Bose–Hubbard model on the square lattice at filling 3

Each site of the infinite square lattice holds any number of bosons, n = b†b. A site has 4 neighbours.
H = −Σ_⟨ij⟩ K_ij + Σ u_i, with K_ij = b_i†b_j + h.c. and u = 10n(n − 1).
Bound e, the lowest energy per site at mean density ⟨n⟩ = 3.

Bounds and percentage ranges are rounded outwards (lower ends down, upper ends up). Gaps and other percentages come from the printed numbers.

Anderson's bound writes H as a sum of overlapping cluster Hamiltonians h, each at least its lowest level. A chemical potential handles the density: replacing u by v = u − 42n shifts e by −126. Each h conserves N = Σ n, so small N can be diagonalized (levels at or near the minimum are rounded down, to certified floors). For the tail of large N, h is bounded by a sum of one-site floors, since ±K_ij ≤ n_i + n_j.
A bond has h = −K₁₂ + ¼(v₁ + v₂). On |3, 3⟩, |4, 2⟩, |5, 1⟩, |6, 0⟩ (symmetrized) it is [−33, −2√6, 0, 0; −2√6, −28, −√10, 0; 0, −√10, −13, −√6; 0, 0, −√6, 12]. For N = 0…6 the lowest levels are 0, −11.5, −21.702, −28.745, −33.811, −36.095, −36.1221. For whole n the floor is 2.5n² − 14n ≥ 3n − 28.5 on each end, so h ≥ 3N − 57, which is at least −36 from N = 7 on. So e ≥ 126 + 2 × (−36.1221) ≥ 53.755.

For the star of bonds around a site, let h be 0.61u − 29n at the centre, plus the mean of 0.39u − 17.3n − 2K over its 4 neighbours. For N = 0…20 the lowest levels are 0, −29.04, −45.959, −52.129, −57.216, −61.916, −66.273, −70.199, −73.453, −76.253, −78.649, −80.597, −81.981, −82.893, −83.37, −83.3922, −82.9, −81.931, −80.511, −78.632, −76.264. For whole n the floor is 6.1n² − 37.1n ≥ 3n − 65.4 on the centre and 0.975n² − 5.8n ≥ 3n − 19.625 on each of 4 tips, so h ≥ 3N − 143.9, which is at least −80.9 from N = 21 on. The stars add up to H with u replaced by u − 46.3n, so e ≥ 138.9 − 83.3922 ≥ 55.507.

Trial states bound e from above. The best Gutzwiller product of one-site states that was found has probabilities P(0), P(1), … ≈ <0.001, 0.005, 0.187, 0.620, 0.179, 0.009, <0.001, … with |⟨b⟩| = 1.39. From its unrounded amplitudes, on-site energy 64.2644 and hopping −7.78 give e ≤ 56.485. Products of clusters of 2 sites, holding 1/4 of the bonds, give 56.409. Those of 4 sites, holding 1/2 of the bonds, give 56.323.

In the table, a cluster's bonds first have equal weights within a class, each with its share of its ends. Then each u, n and bond gets its own weight. The chemical potential is optimized for every entry. Sectors up to the listed N are certified one by one, on symmetric states, which hold the lowest level by Perron–Frobenius. Gaps from the reweighted bounds to 56.323 are relative to T = 7.85, the size of the hopping energy in the cluster product.
clusters | sites | N ≤ | states in the largest sector | e ≥ (equal) | e ≥ (reweighted) | gap | seconds
bonds | 2 | 24 | 13 | 53.755 | 53.755 | 33% | 0.09
4-rings | 4 | 16 | 145 | 55.118 | 55.118 | 15% | 0.2
stars | 5 | 24 | 1292 | 55.458 | 55.507 | 10% | 2
two 4-rings on one bond | 6 | 23 | 24752 | 55.472 | 55.551 | 9.8% | 8

Once averaged over the lattice's symmetries, a state has the same ⟨n⟩, ⟨u⟩ and ⟨K⟩ throughout each class, and reweighting exploits that. The optimum of the equally weighted two 4-rings on one bond has these uncertified averages:
part | averages | its best share of the class's u or K
α: 4 sites of degree 2 | ⟨n⟩ = 3.00, ⟨u⟩ = 63.62 | 0.31
β: 2 sites of degree 3 | ⟨n⟩ = 3.00, ⟨u⟩ = 63.88 | 0.69
4 bonds α–β | ⟨K⟩ = 4.09 | 0.62
2 bonds α–α | ⟨K⟩ = 4.24 | 0.07
1 bond β–β | ⟨K⟩ = 4.06 | 0.31
After reweighting, ⟨u⟩ = 63.79 on sites and ⟨K⟩ = 4.12 on bonds. Leaving the weights of n, of u or of the bonds unoptimized gives 55.480, 55.478 or 55.476. With all weights free, also making equivalent sites agree on every P(n) up to n = 6 gives 55.552. At the reweighted optimum (55.551) the 6-site cluster has N = 18, and P(n) ≈ <0.001, 0.004, 0.170, 0.654, 0.165, 0.007, <0.001, … on a site of degree 3, against <0.001, 0.005, 0.184, 0.626, 0.176, 0.009, <0.001, … in the cluster product. Thus 55.552 ≤ e ≤ 56.323, and the Gutzwiller bound is too high by 2.0% to 12% of T.

With the hopping scaled by s, using reweighted stars:
s | e ≥ | Gutzwiller e ≤ | its largest |⟨b⟩|
1/4 | 59.800 | 60.000 | 0
1/2 | 58.976 | 59.678 | 1.00
3/4 | 57.450 | 58.300 | 1.29
5/4 | 53.346 | 54.448 | 1.45
3/2 | 51.050 | 52.269 | 1.49
2 | 46.203 | 47.631 | 1.55
As e is concave in s, the true hopping energy at s = 1 is at least (46.203 − 56.323)/1 = −10.12 and at most (56.323 − 58.976)/0.5 = −5.306.